Concavity in a coupling for the spin-1/2 XXZ model on a graph of six sites and eight bonds

The bonds ⟨ij⟩ are 1–2, 1–3, 2–3, 2–4, 3–5, 3–6, 4–6, 5–6. H = Σ J [Δ SᵢᶻSⱼᶻ − SᵢˣSⱼˣ − SᵢʸSⱼʸ], in the sector whose total Sᶻ is N below its maximum. Bound the lowest eigenvalue E(Δ) over the whole range given, and at its midpoint the ground-state mean O of dH/dΔ, which is Σ J SᵢᶻSⱼᶻ.
  (a) N = 2; J = 4; 0 ≤ Δ ≤ 2
  (b) N = 2; J = 4; −1 ≤ Δ ≤ 3
  (c) N = 2; J = 4; 3 ≤ Δ ≤ 5

Bounds are rounded outwards (lower ones down, upper ones up). Percentages come from the rounded numbers as printed.

(a) No off-diagonal element is positive, so by Perron–Frobenius some ground state is nonnegative and has every symmetry. Up to the site permutation (1 5)(2 6), the amplitudes (with their weights) are ψ₁ on ↓↓↑↑↑↑ (2), ψ₂ on ↓↑↓↑↑↑ (2), ψ₃ on ↓↑↑↓↑↑ (2), ψ₄ on ↓↑↑↑↓↑ (1), ψ₅ on ↓↑↑↑↑↓ (2), ψ₆ on ↑↓↓↑↑↑ (2), ψ₇ on ↑↓↑↓↑↑ (2), ψ₈ on ↑↓↑↑↑↓ (1), ψ₉ on ↑↑↓↓↑↑ (1). The weight w counts the configurations that share an amplitude. H is symmetric for the squared norm Σ wψ², and ⟨H⟩ = Σ wψ(Hψ)/Σ wψ². On the amplitudes, H acts as
  (Hψ)₁ = 2Δψ₁ − 2ψ₂ − 2ψ₃ − 2ψ₆
  (Hψ)₂ = −2ψ₁ − 2ψ₄ − 2ψ₅ − 2ψ₆
  (Hψ)₃ = −2ψ₁ − 2ψ₅ − 2ψ₇ − 2ψ₉
  (Hψ)₄ = −4ψ₂ − 4ψ₅
  (Hψ)₅ = −2ψ₂ − 2ψ₃ − 2ψ₄ − 2Δψ₅ − 2ψ₆ − 2ψ₈
  (Hψ)₆ = −2ψ₁ − 2ψ₂ − 2ψ₅ − 2Δψ₆ − 2ψ₈ − 2ψ₉
  (Hψ)₇ = −2ψ₃ + 2Δψ₇ − 2ψ₈ − 2ψ₉
  (Hψ)₈ = −4ψ₅ − 4ψ₆ − 4ψ₇ − 4Δψ₈
  (Hψ)₉ = −4ψ₃ − 4ψ₆ − 4ψ₇ − 4Δψ₉

For any positive ψ, the lowest level is a weighted average of the entry-by-entry ratios Hψ/ψ, as the overlap of ψ with that nonnegative ground state shows. So the least ratio is a lower bound (Barta). Barta's bound at the two ends:
  at Δ = 0, ψ = (26, 35, 34, 36, 46, 47, 31, 55, 50) gives Hψ = (−232, −310, −306, −324, −414, −424, −278, −496, −448) and E ≥ −424/47 ≥ −9.03
  at Δ = 2, ψ = (7, 12, 14, 12, 27, 31, 13, 54, 44) gives Hψ = (−86, −154, −182, −156, −354, −412, −172, −716, −584) and E ≥ −412/31 ≥ −13.30
A minimum of linear functions is concave, so in between E lies above the chord through these bounds: E ≥ −9.03 − 2.135Δ.

The trial state (3, 5, 5, 5, 9, 10, 5, 14, 12) gives
  E ≤ [−240 − 540 − 580 − 280 − 1404 − 1720 − 620 − 1344 − 960 + (36 − 324 − 400 + 100 − 784 − 576)Δ]/(18 + 50 + 50 + 25 + 162 + 200 + 50 + 196 + 144) = (−7688 − 1948Δ)/895,
so −11.165 ≤ E(1) ≤ −10.76. The midpoint's ground state is a trial state at both ends, so E(midpoint ± s) ≤ E(midpoint) ± sO. Thus (−13.3 + 10.76) ≤ O ≤ (−10.76 + 9.03), or −2.540 ≤ O ≤ −1.730. Numerically (uncertified) E(1) ≈ −10.772 and O ≈ −2.145, so the range is 38% of |O|.

(b) Now
  (Hψ)₁ = 2Δψ₁ − 2ψ₂ − 2ψ₃ − 2ψ₆
  (Hψ)₂ = −2ψ₁ − 2ψ₄ − 2ψ₅ − 2ψ₆
  (Hψ)₃ = −2ψ₁ − 2ψ₅ − 2ψ₇ − 2ψ₉
  (Hψ)₄ = −4ψ₂ − 4ψ₅
  (Hψ)₅ = −2ψ₂ − 2ψ₃ − 2ψ₄ − 2Δψ₅ − 2ψ₆ − 2ψ₈
  (Hψ)₆ = −2ψ₁ − 2ψ₂ − 2ψ₅ − 2Δψ₆ − 2ψ₈ − 2ψ₉
  (Hψ)₇ = −2ψ₃ + 2Δψ₇ − 2ψ₈ − 2ψ₉
  (Hψ)₈ = −4ψ₅ − 4ψ₆ − 4ψ₇ − 4Δψ₈
  (Hψ)₉ = −4ψ₃ − 4ψ₆ − 4ψ₇ − 4Δψ₉

Barta's bound at the two ends:
  at Δ = −1, ψ = (1, 1, 1, 1, 1, 1, 1, 1, 1) gives Hψ = (−8, −8, −8, −8, −8, −8, −8, −8, −8) and E ≥ −8
  at Δ = 3, ψ = (4, 8, 10, 8, 21, 26, 10, 55, 44) gives Hψ = (−64, −118, −158, −116, −340, −420, −158, −888, −712) and E ≥ −340/21 ≥ −16.20
The chord gives E ≥ −10.05 − 2.05Δ.

The trial state (3, 5, 5, 5, 9, 10, 5, 14, 12) gives
  E ≤ [−240 − 540 − 580 − 280 − 1404 − 1720 − 620 − 1344 − 960 + (36 − 324 − 400 + 100 − 784 − 576)Δ]/(18 + 50 + 50 + 25 + 162 + 200 + 50 + 196 + 144) = (−7688 − 1948Δ)/895,
so −12.100 ≤ E(1) ≤ −10.76. The ends then give (−16.2 + 10.76)/2 ≤ O ≤ (−10.76 + 8)/2, or −2.720 ≤ O ≤ −1.380. Numerically E(1) ≈ −10.772 and O ≈ −2.145, so the range is 62% of |O|.

(c) Now
  (Hψ)₁ = 2Δψ₁ − 2ψ₂ − 2ψ₃ − 2ψ₆
  (Hψ)₂ = −2ψ₁ − 2ψ₄ − 2ψ₅ − 2ψ₆
  (Hψ)₃ = −2ψ₁ − 2ψ₅ − 2ψ₇ − 2ψ₉
  (Hψ)₄ = −4ψ₂ − 4ψ₅
  (Hψ)₅ = −2ψ₂ − 2ψ₃ − 2ψ₄ − 2Δψ₅ − 2ψ₆ − 2ψ₈
  (Hψ)₆ = −2ψ₁ − 2ψ₂ − 2ψ₅ − 2Δψ₆ − 2ψ₈ − 2ψ₉
  (Hψ)₇ = −2ψ₃ + 2Δψ₇ − 2ψ₈ − 2ψ₉
  (Hψ)₈ = −4ψ₅ − 4ψ₆ − 4ψ₇ − 4Δψ₈
  (Hψ)₉ = −4ψ₃ − 4ψ₆ − 4ψ₇ − 4Δψ₉

Barta's bound at the two ends:
  at Δ = 3, ψ = (4, 8, 10, 8, 21, 26, 10, 55, 44) gives Hψ = (−64, −118, −158, −116, −340, −420, −158, −888, −712) and E ≥ −340/21 ≥ −16.20
  at Δ = 5, ψ = (2, 4, 7, 4, 15, 20, 7, 59, 48) gives Hψ = (−42, −82, −144, −76, −338, −456, −158, −1348, −1096) and E ≥ −1348/59 ≥ −22.85
The chord gives E ≥ −6.225 − 3.325Δ.

The trial state (1, 1, 2, 1, 4, 6, 2, 15, 12) gives
  E ≤ [−36 − 48 − 152 − 20 − 400 − 792 − 232 − 720 − 480 + (4 − 64 − 144 + 16 − 900 − 576)Δ]/(2 + 2 + 8 + 1 + 32 + 72 + 8 + 225 + 144) = (−2880 − 1664Δ)/494,
so −19.525 ≤ E(4) ≤ −19.3. The ends then give (−22.85 + 19.3) ≤ O ≤ (−19.3 + 16.2), or −3.550 ≤ O ≤ −3.100. Numerically E(4) ≈ −19.333 and O ≈ −3.344, so the range is 13% of |O|.